A one-dimensional cluster A₃B with contact forces

The real line holds three bosons A of mass 9 and one particle B of mass 4. H = Σpᵢ²/2mᵢ + Σgᵢⱼδ(xᵢ − xⱼ) over six pairs (ħ = 1), where g(AA) = −1 and g(AB) = −4. Is A₃B stable, and where is the bottom E of its spectrum?

Decimal bounds, including those on the margin of stability, are rounded outwards (lower ones down, upper ones up). Percentages come from the printed bounds.

A pair of reduced mass μ has the cusp exp(−κ|x|), with κ = −μg: κ(AA) = 1 × 9/2 = 9/2 and κ(AB) = 4 × 36/13 = 144/13. So A₂ is bound at −½ × 9/2 × 1 = −9/4 and AB is bound at −½ × 144/13 × 4 = −288/13.

Hall–Post: the internal kinetic energy is the sum of the pairs' relative ones with weights (mᵢ + mⱼ)/31, and each weight divides that pair's energy. That gives E ≥ −3 × (9/4)/(18/31) − 3 × (288/13)/(13/31) = −229989/1352 ≥ −170.1103.

Barta: E is at least the least Hψ/ψ of any positive ψ. The product ψ of the six cusps cancels every δ, and decays in each gap at the rate a = Σκ of the pairs spanning it. With vᵢ = −∂ᵢ ln ψ/mᵢ, the two orderings up to reflection have
ordering | a | v | Hψ/ψ = −Σ½mv² | probability
AAAB | 261/13, 405/13, 432/13 | −29/13, −16/13, −3/13, 108/13 | −7569/338 − 1152/169 − 81/338 − 23328/169 = −28305/169 | 29/77
AABA | 261/13, 405/13, 261/13 | −29/13, −16/13, 36/13, 29/13 | −7569/338 − 1152/169 − 2592/169 − 7569/338 = −11313/169 | 48/77
The least value, in AAAB, proves E ≥ −28305/169 ≥ −167.4853. The probabilities go as 1/Πa, and averaging gives E ≤ −104913/1001 ≤ −104.8081.

The v need not be a gradient. Squaring ∂ᵢ + mᵢvᵢ proves E ≥ −max Σ½mv² whenever the separation speeds of two neighbours, before and after their exchange, add up to at least −2g: 2 for AA and 8 for AB. The optimum rounds to this, with v reversed and negated in mirror images.
ordering | v | Σ½mv²
AAAB | −2, −1, 0, 6.74 | 113.3552
AABA | −2.75, −1.75, 2.25, 3.51 | 113.37795
In AAAB, for instance, AA has 2 × 1 = 2 and AB has 6.74 + 1.26 = 8 with AABA. Hence E ≥ −113.37795.

For an upper bound, let the rate in a gap depend freely on the two groups that it separates: a = 23.9 for A–A₂B, 28.9 for B–A₃ and 33.6 for A₂–AB.
ordering | probability | v | Σ½mv² | contacts Σga
AAAB | 0.4527 | −239/90, −97/90, 47/90, 7.225 | 142.6 | −23.9 − 33.6 − 115.6 = −173.1
AABA | 0.5473 | −239/90, −97/90, 2.425, 239/90 | 80.46 | −23.9 − 134.4 − 95.6 = −253.9
The unrounded entries give E ≤ −108.7447, and sums of 3, 8 and 24 such functions, with identical particles told apart and then symmetrized, give −109.6340, −109.9887 and −110.1005 (1.4 s).

Against E ≤ −110.1005, relative gaps are 55% for Hall–Post, 52% for Barta and 3.0% for the unrounded v, whose bound is −113.3657 (7 ms). Uncertified, the optimum's multipliers (and the trial state) give probability 0.461 (0.521) to AABA and 0.539 (0.479) to AAAB, while ⟨δ⟩ is 11.89 (12.73) for AA and 15.92 (15.16) for AB.

The same bound on the fragments gives thresholds of at least −59.6897 for A + A₂B, −1269/52 for A₂ + AB and −9 for B + A₃. So A₃B is stable, by at least 50.4108, or about 46% of |E|.